A moment hierarchy for spins 5/2 on a centred wheel with 12 spokes

All 13 sites have spin s = 5/2. H = Σ J Sᵢ·Sⱼ over 24 bonds:
J = 3 on 1–2, 1–12, 2–3, 3–4, 4–5, 5–6, 6–7, 7–8, 8–9, 9–10, 10–11, 11–12
J = −1 on 1–13, 2–13, 3–13, 4–13, 5–13, 6–13, 7–13, 8–13, 9–13, 10–13, 11–13, 12–13
It has 1.3×10¹⁰ states and 24 site symmetries. Enclose its ground-state energy E₀.

Bounds are rounded outwards (lower ones down, upper ones up). Gaps and percentages come from the printed bounds.

Luttinger–Tisza. As a matrix, J + diag(μ) ⪰ 0 for μ = 6 on {1…12} and 1 on {13}. Then H + ½Σ μSᵢ² is a sum of squares, and E₀ ≥ −½Σ μ s(s+1) = −½(12×6×8.75 + 1×8.75) ≥ −319.38. With s² instead, unentangled states have ⟨H⟩ ≥ −228.13.

Or split H into solvable pieces and their symmetry images, and add up the minima. S(A) sums the spins on the sites A:
  1.5 S₁·S(2,12) ≥ −1.5×(5/2)×(5 + 1) = −22.5 [12 images]
  −S₁·S₁₃ ≥ −(5/2)×(5/2) = −6.25 [12 images]
Pairs in several pieces get their full J: 2×1.5 = 3 on 1–2 (and pairs equivalent by symmetry). So E₀ ≥ −12×22.5 − 12×6.25 = −345. Luttinger–Tisza's optimum would make 1.5 S₁·S(2,12) ≈ −25.9, below its minimum.

Matrix-product states of spin 9/2 keeping 10, 30, 100 and 300 multiplets (19 s) certify E₀ ≤ −256.15, −260.96, −261.62 and −261.64. From below, minimize ⟨H⟩ over moments that obey ⟨O†O⟩ ≥ 0 for O in a growing span of operators, and two commutator conditions that any ground state meets. Quadratics are Sᵢ·Sⱼ, Sᵢ×Sⱼ and the symmetric traceless tensors SᵢᵃSⱼᵇ (also with i = j). Gaps are relative to the best trial energy, −261.64:
  the identity and the 13 spins, which is Luttinger–Tisza with the best μ (7 moments, <0.1 s): E₀ ≥ −319.38, gap 22%
  + quadratics on the 24 bonds (61 moments, 0.1 s): E₀ ≥ −266.41, gap 1.8%
  + quadratics on all 78 pairs (170 moments, 0.3 s): E₀ ≥ −262.88, gap 0.47%
  + ⟨[H, Sᵢ·Sⱼ×Sₖ]⟩ = 0 (170 moments, 0.2 s): E₀ ≥ −262.82, gap 0.45%
  + ⟨[O†, [H, O]]⟩ ≥ 0 (170 moments, 0.8 s): E₀ ≥ −262.55, gap 0.35%
  + Sᵢ(Sⱼ·Sₖ) and Sᵢ·Sⱼ×Sₖ on connected sites (942 moments, 4 s): E₀ ≥ −261.91, gap 0.10%
So −20.147 ≤ E₀/13 ≤ −20.126. Entanglement gains at least −228.13 + 261.64 = 33.51, and the enclosure's width, 0.27, is 0.81% of that.

The quadratics gain 56.5 in reaching −262.88. That bound falls to −267.70 (9% of the gain lost) without Sᵢ·Sⱼ, falls to −301.90 (69% of the gain lost) without Sᵢ×Sⱼ and barely changes without the tensors.

Uncertified mean ⟨Sᵢ·Sⱼ⟩ in the last relaxation (trial state in brackets):
  distance 1: −7.15 (−7.13) on 12 pairs like 1–2, 0.36 (0.42) on 12 pairs like 1–13
  distance 2: 5.66 (5.68) on 12 pairs like 1–3, −5.21 (−5.23) on 12 pairs like 1–4, 4.90 (4.95) on 12 pairs like 1–5, −4.73 (−4.78) on 12 pairs like 1–6, 4.70 (4.77) on 6 pairs like 1–7
The pieces' gap of 32% arises as the trial state's unrounded correlations give 1.5 S₁·S(2,12) ≈ −21.4 against −22.5 and −S₁·S₁₃ ≈ −0.4 against −6.25.

With ⟨H⟩ at most the trial energy, quadratics and commutators certify that in any ground state ⟨Sᵢ·Sⱼ⟩, averaged over the 12 pairs like 1–13, is in [0.12, 0.67], out of [−8.75, 6.25]. Likewise 12.6 ≤ S(S+1) ≤ 38.1, so the total spin is between 7/2 and 11/2.